The anatomy of a DQG certificate for guanidine (CH₅N₃), (10e, 9o)

The model geometry is C1, with these bond lengths in Å: C–N1 1.38; C–N2 1.39; C–N3 1.27; N1–H1 1.01; N1–H2 1.01; N2–H3 1.01; N2–H4 1.01; N3–H5 1.01. Angles: N2–C–N1 114°, N3–C–N1 119°, H1–N1–C 116°, H2–N1–C 112°, H3–N2–C 117°, H4–N2–C 116°, H5–N3–C 114°. Dihedrals: N2–C–N1–H1 32°, N3–C–N1–H1 −148°, H2–N1–C–N2 166°, H3–N2–C–N1 22°, H4–N2–C–N1 161°, H5–N3–C–N1 −175°. H is the Coulomb Hamiltonian of 10 electrons in the 9 natural orbitals of a singlet CASSCF/def2-SVP solution, with 11 inner orbitals kept full. This finite model is defined by its integrals in double precision, and its lower bounds say nothing about the continuum.

Orbitals (main atomic weights):
1: on N1; N1 2p 74%, N1 2s 11%
2: σ(N2–H3); N2 2p 44%, H3 1s 32%
3: σ(N1–H1, N1–H2); N1 2p 38%, H1 1s 18%, N1 2s 17%
4: σ(N1–H1, N1–H2); N1 2p 59%, H1 1s 19%
5: π(C–N3); N3 2p 67%, C 2p 25%
6: π*(C–N3); C 2p 53%, N3 2p 31%
7: σ*(N1–H1, N1–H2); H1 1s 37%, N1 2s 19%, H2 1s 18%
8: σ*(N1–H1, N1–H2); H2 1s 39%, N1 2p 34%
9: σ*(N2–H3); H3 1s 56%, N2 2p 25%

The determinant Φ with occupations |222220000⟩ lies at −203.9743 hartree. E is H's lowest singlet eigenvalue, in millihartree (mEh) from there, and −E will be called the correlation energy. Which spin and symmetry blocks of the D, Q and G conditions carry the lower bound, and which squares hold its slack?

Energy bounds are rounded outwards (lower ones down, upper ones up). The gaps and percentages that follow come from the printed numbers, except the channels' shares in Φ and Ψ, which are rounded to add up to 100%.

⟨H⟩ is linear in the one- and two-electron density matrices (the moments), so its minimum under conditions that every state obeys is a lower bound, here certified in interval arithmetic. The minimizing moments are called the optimum. With annihilators a, occupations n = a†a and their total N, ⟨B†B⟩ ≥ 0 for any linear combination B of monomials aa (D), a†a† (Q) or a†a (G). The moments are spin-invariant, and obey the sum rules ⟨X(N − 10)⟩ = ⟨XS_z⟩ = 0 for X = 1 or a†a. So the 10 electrons form 15 singlet and 30 triplet pairs, and the 8 holes 10 and 18. The singlet operators are P(p,q) = (a_p↑a_q↓ + a_q↑a_p↓)/√2, P(p,p) = a_p↑a_p↓ and C(p,q) = (a†_p↑a_q↑ + a†_p↓a_q↓)/√2, and the triplets are represented by R(p,q) = a_p↑a_q↑ and M(p,q) = a†_p↑a_q↓. Each condition thus splits into a singlet and a triplet channel, which are matrices with a row for each operator.

Full CI (5,292 singlet functions) gives a state Ψ with the leading weights |222220000⟩ 0.948, |222202000⟩ 0.023, |202220002⟩ 0.0057, |221120110⟩ 0.0055, |222020020⟩ 0.0038, |220220200⟩ 0.0030 and occupations 1.996, 1.983, 1.982, 1.980, 1.952, 0.051, 0.020, 0.019, 0.017. Ψ proves E ≤ −86.68 and is numerically exact, so a lower bound's gap to that is its own slack. DQG gives E ≥ −90.28 in 6.8 s, a gap of 3.60 mEh, or 4.2% of the correlation energy.

The multipliers found write H − L = Σ w B†B, with L the bound and w ≥ 0 in mEh, up to the sum rules and the spin average. So in Φ the squares add up to −L = 90.28 mEh. These are the largest, with the leading terms of each normalized B (all such details are uncertified).
block | terms of B that annihilate Φ | its other terms | w | ⟨B†B⟩ in Φ | product
G singlet | 0.42 C(9,9) + 0.39 C(3,7) + 0.37 C(4,8) + … | 0.36 C(2,2) − 0.18 C(4,4) − 0.15 C(3,3) − 0.13 C(1,1) + 0.11 C(5,5) + … | 1854 | 0.0089 | 16.5
G singlet | 0.86 C(2,9) − 0.27 C(3,9) − 0.25 C(3,7) + … | 0.08 C(2,2) + 0.08 C(9,2) − 0.03 C(7,3) − 0.03 C(4,4) − 0.03 C(8,4) + … | 1187 | 0.010 | 11.9
G singlet | 0.48 C(4,8) + 0.40 C(3,7) − 0.36 C(9,9) + … | −0.30 C(2,2) + 0.11 C(4,4) + 0.07 C(5,5) + 0.07 C(8,4) + 0.06 C(3,3) + … | 1054 | 0.011 | 11.6
D singlet | 0.92 P(6,6) + 0.23 P(7,7) + 0.22 P(8,8) + … | 0.14 P(5,5) + 0.04 P(1,1) + 0.03 P(3,3) + 0.02 P(4,4) + … | 293 | 0.023 | 6.74
That is 52% of the sum.

In Ψ they add up to the gap, and the bound would be exact if every B annihilated Ψ. These are the largest there.
block | terms of B that annihilate Φ | its other terms | w | ⟨B†B⟩ in Ψ | product
G singlet | 0.42 C(9,9) + 0.39 C(3,7) + 0.37 C(4,8) + … | 0.36 C(2,2) − 0.18 C(4,4) − 0.15 C(3,3) − 0.13 C(1,1) + 0.11 C(5,5) + … | 1854 | 0.00014 | 0.260
G singlet | 0.63 C(1,4) + 0.37 C(8,7) − 0.34 C(6,8) + … | 0.03 C(4,4) + 0.02 C(6,5) − 0.02 C(5,5) − 0.02 C(1,1) + 0.01 C(3,3) + … | 233 | 0.0011 | 0.256
G singlet | 0.61 C(3,4) + 0.59 C(7,8) + 0.21 C(4,3) + … | −0.08 C(2,2) + 0.07 C(3,3) − 0.04 C(5,5) + 0.03 C(4,4) + 0.02 C(1,1) + … | 616 | 0.00040 | 0.246
G singlet | 0.58 C(4,8) − 0.57 C(3,7) + 0.26 C(1,7) + … | 0.16 C(3,3) − 0.11 C(4,4) − 0.07 C(1,1) + 0.03 C(2,2) + … | 323 | 0.00065 | 0.210
That is 27% of the sum.

Each channel's share of those two sums, over all its squares before rounding, and the bound without it:
channel | rows | in Φ | in Ψ | E ≥ without it | factor on the gap
D singlet | 45 | 13% | 8% | −91.95 | ×1.46
D triplet | 36 | < 1% | < 1% | −90.28 | ×1.00
Q singlet | 45 | 16% | 10% | −95.38 | ×2.42
Q triplet | 36 | < 1% | 12% | −91.67 | ×1.39
G singlet | 81 | 55% | 58% | −274.5 | ×52.2
G triplet | 81 | 16% | 12% | −96.79 | ×2.81

Without the G singlet, the optimum violates G, for example on orbitals 3, 4 [σ(N1–H1, N1–H2)] and 7, 8 [σ*(N1–H1, N1–H2)]. Take B₁ = a†₈↓a₄↓, B₂ = a†₄↑a₈↑ and B₃ = a†₃↑a₇↑.
rounded mean of | Ψ | optimum
B₁†B₁ = n₄↓(1−n₈↓) = n₄↓ − n₄↓n₈↓ | 0.988 | 0.940
B₂†B₂ = (1−n₄↑)n₈↑ = n₈↑ − n₄↑n₈↑ | 0.008 | 0.057
B₃†B₃ = (1−n₃↑)n₇↑ = n₇↑ − n₃↑n₇↑ | 0.007 | 0.049
B₁†B₂ = a†₄↓a₈↓a†₄↑a₈↑ = a†₄↑a†₄↓a₈↓a₈↑ | −0.063 | −0.205
B₁†B₃ = a†₄↓a₈↓a†₃↑a₇↑ = a†₃↑a†₄↓a₈↓a₇↑ | −0.043 | −0.166
B₂†B₃ = a†₈↑a₄↑a†₃↑a₇↑ = −a†₃↑a†₈↑a₇↑a₄↑ | 0.006 | −0.001
For B = B₁ + 2B₂ + 2B₃, the last column gives ⟨B†B⟩ = 0.940 + 4×0.057 + 4×0.049 − 4×0.205 − 4×0.166 − 8×0.001 = −0.128, against 0.672 in Ψ.

Without the G triplet, the optimum violates G, for example on orbitals 4 [σ(N1–H1, N1–H2)] and 8 [σ*(N1–H1, N1–H2)]. Take B₁ = a†₄↑a₄↓ and B₂ = a†₈↑a₈↓.
rounded mean of | Ψ | optimum
B₁†B₁ = (1−n₄↑)n₄↓ = n₄↓ − n₄↑n₄↓ | 0.005 | 0.000
B₂†B₂ = (1−n₈↑)n₈↓ = n₈↓ − n₈↑n₈↓ | 0.004 | −0.001
B₁†B₂ = a†₄↓a₄↑a†₈↑a₈↓ = a†₄↓a†₈↑a₈↓a₄↑ | −0.002 | −0.004
The last column's −0.001 for B₂ is already impossible, and the cross term makes it worse. For B = B₁ + B₂, ⟨B†B⟩ = 0.000 − 0.001 − 2×0.004 = −0.009, against 0.005 in Ψ.

Without the Q singlet, the optimum violates Q, for example on orbitals 5 [π(C–N3)] and 6 [π*(C–N3)]. Take B₁ = a†₆↑a†₆↓ and B₂ = a†₅↑a†₅↓.
rounded mean of | Ψ | optimum
B₁†B₁ = (1−n₆↑)(1−n₆↓) = 1 − n₆↑ − n₆↓ + n₆↑n₆↓ | 0.973 | 0.968
B₂†B₂ = (1−n₅↑)(1−n₅↓) = 1 − n₅↑ − n₅↓ + n₅↑n₅↓ | 0.023 | 0.018
B₁†B₂ = a₆↓a₆↑a†₅↑a†₅↓ = a†₅↑a†₅↓a₆↓a₆↑ | −0.150 | −0.156
For B = B₁ + 5B₂, the last column gives ⟨B†B⟩ = 0.968 + 25×0.018 − 10×0.156 = −0.142, against 0.048 in Ψ.

Without the D singlet, the optimum violates D, for example on orbitals 5 [π(C–N3)], 6 [π*(C–N3)] and 8 [σ*(N1–H1, N1–H2)]. Take B₁ = a₅↓a₅↑, B₂ = a₆↓a₆↑ and B₃ = a₈↓a₈↑.
rounded mean of | Ψ | optimum
B₁†B₁ = n₅↑n₅↓ | 0.9757 | 0.9757
B₂†B₂ = n₆↑n₆↓ | 0.0242 | 0.0226
B₃†B₃ = n₈↑n₈↓ | 0.0052 | 0.0044
B₁†B₂ = a†₅↑a†₅↓a₆↓a₆↑ | −0.1505 | −0.1515
B₁†B₃ = a†₅↑a†₅↓a₈↓a₈↑ | −0.0005 | 0.0024
B₂†B₃ = a†₆↑a†₆↓a₈↓a₈↑ | 0.0004 | −0.0049
For B = B₁ + 6B₂ + 3B₃, the last column gives ⟨B†B⟩ = 0.9757 + 36×0.0226 + 9×0.0044 − 12×0.1515 + 6×0.0024 − 36×0.0049 = −0.1511, against 0.0991 in Ψ.

Without the Q triplet, the optimum violates Q, for example on orbitals 1 [on N1], 2 [σ(N2–H3)], 6 [π*(C–N3)] and 9 [σ*(N2–H3)]. Take B₁ = a†₂↑a†₉↑ and B₂ = a†₁↑a†₆↑.
rounded mean of | Ψ | optimum
B₁†B₁ = (1−n₂↑)(1−n₉↑) = 1 − n₂↑ − n₉↑ + n₂↑n₉↑ | 0.0012 | 0.0010
B₂†B₂ = (1−n₁↑)(1−n₆↑) = 1 − n₁↑ − n₆↑ + n₁↑n₆↑ | 0.0003 | −0.0001
B₁†B₂ = a₉↑a₂↑a†₁↑a†₆↑ = a†₁↑a†₆↑a₉↑a₂↑ | 0.0000 | 0.0007
The last column's −0.0001 for B₂ is already impossible, and the cross term makes it worse. For B = B₁ − 2B₂, ⟨B†B⟩ = 0.0010 − 4×0.0001 − 4×0.0007 = −0.0022, against 0.0024 in Ψ.